Bounds on the magnetization curve of the spin-1/2 Heisenberg antiferromagnet on the diamond-decorated body-centred cubic lattice, J = (1/3, 1)

Spins 1/2 sit on the infinite body-centred cubic lattice with every bond replaced by a bonded pair of sites, each joined to both its ends. Its 3D cell has nine sites (A, B1 to B8), and B1(1,0,0) is B1 shifted by (1,0,0) cells. Each cell's 20 bonds form two symmetry classes:
class 1, J₁ = 1/3: A–B1, A–B1(1,0,0), A–B2, A–B2(−1,−1,−1), A–B3, A–B3(0,0,1), A–B4, A–B4(0,1,0), A–B5, A–B5(0,0,1), A–B6, A–B6(0,1,0), A–B7, A–B7(1,0,0), A–B8, A–B8(−1,−1,−1) (making a connected net)
class 2, J₂ = 1: B1–B7, B2–B8, B3–B5, B4–B6 (making dimers)
H = Σ J Sᵢ·Sⱼ − h Σ Sᶻᵢ counts each bond once, with ħ = 1. Bound the ground-state energy per site e at every h ≥ 0, and the field h* at which all spins become polarized.

Decimal bounds and ranges are rounded outwards (lower ends down, upper ends up), the cone's coefficient of sin²θ up and its highest h down. Nonzero gaps and the trial energy's size come from the rounded bounds.

Let c₁, c₂ be the mean of ⟨S·S⟩ over each class, and m that of ⟨Sᶻ⟩, which by site letter is m = (1/9)m(A) + (8/9)m(B). Then e = (16/27)c₁ + (4/9)c₂ − hm. A piece with total spin T has Tᶻ ≤ T, so any rising line under its levels, plotted against T, is an operator inequality in Tᶻ. Averaged over the piece's symmetry copies, it holds for these means in any state. S₁, S₂, … are a piece's spins as listed, and a sum of spins shares its letter with its quantum number.

The bond A–B1 has levels −3/4, 1/4 at T = 0, 1, so c₁ ≥ max[−3/4, m(A) + m(B) − 3/4].
The bond B1–B7 likewise gives c₂ ≥ max[−3/4, 2m(B) − 3/4].
(a) On the triangle {A, B1, B7}, T = S₁+S₂+S₃ gives S₁·S₂ + S₁·S₃ + S₂·S₃ = (1/2)T(T+1) − 9/8. Its lowest level for each T is −3/4, 3/4 at T = 1/2, 3/2, and Tᶻ averages to m(A) + 2m(B). So
  2c₁ + c₂ ≥ max[−3/4, (3/2)m(A) + 3m(B) − 3/2].

Minimizing e under these, with c₁ ≤ 1/4, c₂ ≤ 1/4, |m(A)| ≤ 1/2 and |m(B)| ≤ 1/2, gives a broken line:
h | optimal c₁, c₂ | optimal m(A), m(B) | e ≥
0 to 4/9 | 0, −3/4 | 1/2, 0 | −1/3 − (1/18)h
4/9 to 4 | −1/2, 1/4 | −1/2, 1/2 | −5/27 − (7/18)h
above 4 | 1/4, 1/4 | 1/2, 1/2 | 7/27 − (1/2)h
As e is concave in h, and its slope is at least −1/2, only the corners need proof, each by a positive combination of the inequalities:
  h = 0: e = (4/27)c₂ + (8/27)(2c₁ + c₂) ≥ −1/9 − 2/9 = −1/3
  h = 4/9: e = (4/27)(c₂ − 2m(B)) + (64/243)(2c₁ + c₂) + (4/243)(4c₁ + 2c₂ − 3m(A) − 6m(B)) ≥ −1/9 − 16/81 − 4/81 = −29/81
  h = 4: e = (64/27)(−m(B)) + (4/27)(c₂ − 2m(B)) + (4/27)(4c₁ + 2c₂ − 3m(A) − 6m(B)) ≥ −32/27 − 1/9 − 4/9 = −47/27

Trial states give upper bounds. In the cone state the spins have azimuth 0° at A, 245° at B1, 115° at B2, 110° at B3, 110° at B4, 250° at B5, 250° at B6, 105° at B7, 255° at B8, advancing by 5°, 0° and 0° per cell along the axes, and one polar angle θ. So e ≤ −0.1357 sin²θ + (7/27) cos²θ − (1/2)h cos θ, which is least at cos θ ≈ 0.6330 h, up to 1.
State 1 has each class-2 bond at its lowest level with T = Tᶻ = 0, and the other spins up: c₁ = 0, c₂ = −3/4 and m = 1/18, so e ≤ −1/3 − (1/18)h.
State 2 has A down and the rest up: c₁ = −1/4, c₂ = 1/4 and m = 7/18, so e ≤ −1/27 − (7/18)h.
State 3 has all spins up: c₁ = 1/4, c₂ = 1/4 and m = 1/2, so e ≤ 7/27 − (1/2)h.

The pieces are added one at a time below. Gaps are relative to 0.333, the size of the trial energy at h = 0. The last column is what the inequalities allow once e is at most the trial energy, before that is rounded.
h | e ≥ from bonds | with (a) | e ≤ | gap | m over its saturated value
0 | −0.778 | −0.334 | −0.333 (state 1) | 0% (both are −1/3) | ≤ 0.12
1 | −0.778 | −0.575 | −0.425 (state 2) | 45% | 0.24 to 0.88
2 | −1.112 | −0.963 | −0.814 (state 2) | 45% | 0.58 to 0.93
3 | −1.500 | −1.352 | −1.240 (state 3) | 34% | 0.69 to 1.00

For 0 < h < 4/9 the lower bound meets state 1, which proves a magnetization plateau at m = 1/18, or 1/9 of saturation. Above h = 4 the lower bound equals the polarized state's energy, so h* ≤ 4. The cone is lower than that state up to h = 1.579. Small tilts εu, with u = 8, −1, −1, −1, −1, −1, −1, −1, −1 on A, B1, B2, B3, B4, B5, B6, B7, B8, do better. As Σ(uᵢ − uⱼ)² is 1296 and 0 by class, they change a cell's energy by ε²/2 times hΣSᵢuᵢ² − ΣJSᵢSⱼ(uᵢ − uⱼ)² = 36h − 108, which is negative for h < 3. So 3.000 ≤ h* ≤ 4.000.